A one-dimensional mixture of three Bose gases with contact repulsion

Spinless particles fill an infinite line, with ħ = 1, total density 1 and pair potentials λc δ(x − x′). We bound the ground-state energy per particle, E, at λ = 0.05, 0.1, 1 and 2.

Species | Density | Mass | c with A | c with B | c with C
A (boson) | 0.2 | 1 | 8 | 4 | 1
B (boson) | 0.6 | 4 | 4 | 5 | 4
C (boson) | 0.2 | 4 | 1 | 4 | 4

Bounds on E and e(γ) are rounded outwards (lower ones down, upper ones up). Gaps come from the printed numbers.

A Lieb–Liniger gas of density n, inverse mass μ and coupling g has the energy density μn³e(γ)/2, with γ = g/(μn). Here e rises from γ at weak coupling to π²/3, and is enclosed from its integral equation, at the unrounded γ. The lowest state of any symmetry is bosonic, so this is a lower bound for any set of species that share μ and g. Split H into such pieces, where the μ's of those that hold a species add to at most its 1/mass, and the g's of those that hold a pair to at most its λc. The pieces' energies add to a lower bound.

λ | Piece | n | μ | g | γ | e(γ) ≥ | Energy
0.05 | ABC | 1 | 0.064 | 0.05 | 0.781 | 0.52710 | 0.016867
0.05 | AB | 0.8 | 0.067 | 0.072 | 1.34 | 0.79662 | 0.013664
0.05 | BC | 0.8 | 0.119 | 0.128 | 1.34 | 0.79716 | 0.024285
0.05 | A | 0.2 | 0.869 | 0.278 | 1.60 | 0.90217 | 0.003136
0.05 | C | 0.2 | 0.067 | 0.022 | 1.64 | 0.91872 | 0.000246
So E ≥ 0.0581. Unused coupling: AB 0.078, BC 0.022.
0.1 | ABC | 1 | 0.065 | 0.1 | 1.54 | 0.8778 | 0.02853
0.1 | AB | 0.8 | 0.068 | 0.14 | 2.57 | 1.233 | 0.02146
0.1 | BC | 0.8 | 0.117 | 0.256 | 2.74 | 1.280 | 0.03834
0.1 | A | 0.2 | 0.867 | 0.56 | 3.23 | 1.410 | 0.00489
0.1 | C | 0.2 | 0.068 | 0.044 | 3.24 | 1.412 | 0.00038
So E ≥ 0.0936. Unused coupling: AB 0.16, BB 0.004, BC 0.044.
1 | ABC | 1 | 0.13 | 1 | 7.69 | 2.116 | 0.1375
1 | AB | 0.8 | 0.042 | 1.3 | 38.7 | 2.975 | 0.0320
1 | BC | 0.8 | 0.078 | 2.7 | 43.3 | 3.006 | 0.0600
1 | A | 0.2 | 0.828 | 5.7 | 34.4 | 2.939 | 0.0097
1 | C | 0.2 | 0.042 | 0.3 | 35.7 | 2.951 | 0.0005
So E ≥ 0.239. Unused coupling: AB 1.7, BC 0.3.
2 | ABC | 1 | 0.19 | 2 | 10.5 | 2.346 | 0.2229
2 | AB | 0.8 | 0.017 | 2.2 | 162 | 3.210 | 0.0140
2 | BC | 0.8 | 0.0425 | 5.75 | 169 | 3.213 | 0.0350
2 | A | 0.2 | 0.793 | 11.8 | 74.4 | 3.120 | 0.0099
2 | B | 0.6 | 0.0005 | 0.05 | 167 | 3.212 | 0.0002
2 | C | 0.2 | 0.0175 | 0.25 | 71.4 | 3.113 | 0.0002
So E ≥ 0.282. Unused coupling: AB 3.8, BC 0.25.

From above, a group of species shares one Lieb–Liniger wavefunction, with μ averaged over its particles and g over its pairs. Groups that overlap are independent, and add the mean field λc n n′ for each two of their species. Separate domains divide the line; n is then the density inside one, and its energy is weighted by its share.

λ | Group | Domain (share) | n | μ | g | γ | e(γ) ≤ | Energy
0.05 | A | 1 (0.36) | 5/9 | 1 | 0.4 | 0.720 | 0.4939 | 0.01524
0.05 | C | 1 (0.36) | 5/9 | 0.25 | 0.2 | 1.44 | 0.8377 | 0.00646
0.05 | B | 2 (0.64) | 15/16 | 0.25 | 0.25 | 1.07 | 0.6715 | 0.04426
Mean field adds 0.00556, so E ≤ 0.0716.
0.1 | A | 1 (0.37) | 20/37 | 1 | 0.8 | 1.48 | 0.8542 | 0.02496
0.1 | C | 1 (0.37) | 20/37 | 0.25 | 0.4 | 2.96 | 1.342 | 0.00980
0.1 | B | 2 (0.63) | 20/21 | 0.25 | 0.5 | 2.10 | 1.085 | 0.07381
Mean field adds 0.01081, so E ≤ 0.1194.
1 | A | 1 (0.4) | 0.5 | 1 | 8 | 16.0 | 2.609 | 0.0652
1 | C | 1 (0.4) | 0.5 | 0.25 | 4 | 32.0 | 2.916 | 0.0182
1 | B | 2 (0.6) | 1 | 0.25 | 5 | 20.0 | 2.725 | 0.2044
Mean field adds 0.1000, so E ≤ 0.388.
2 | A | 1 (0.28) | 5/7 | 1 | 16 | 22.4 | 2.777 | 0.1417
2 | BC | 2 (0.72) | 10/9 | 0.25 | 9.125 | 32.9 | 2.925 | 0.3611
So E ≤ 0.503.

Method | λ = 0.05 | λ = 0.1 | λ = 1 | λ = 2
E ≥, pieces of one species (0.03 s per λ) | 0.0308 | 0.0472 | 0.094 | 0.099
E ≥, pieces of up to two species (0.07 s) | 0.0536 | 0.0858 | 0.203 | 0.220
E ≥, pieces of up to three species (0.08 s) | 0.0581 | 0.0936 | 0.239 | 0.282
E ≤, all independent | 0.0809 | 0.1473 | 1.095 | 2.100
E ≤, one group | 0.0775 | 0.1346 | 0.472 | 0.552
E ≤, all apart | 0.0898 | 0.1512 | 0.448 | 0.505
E ≤, best grouping | 0.0716 | 0.1194 | 0.388 | 0.503
best gap/upper bound | 19% | 22% | 38% | 44%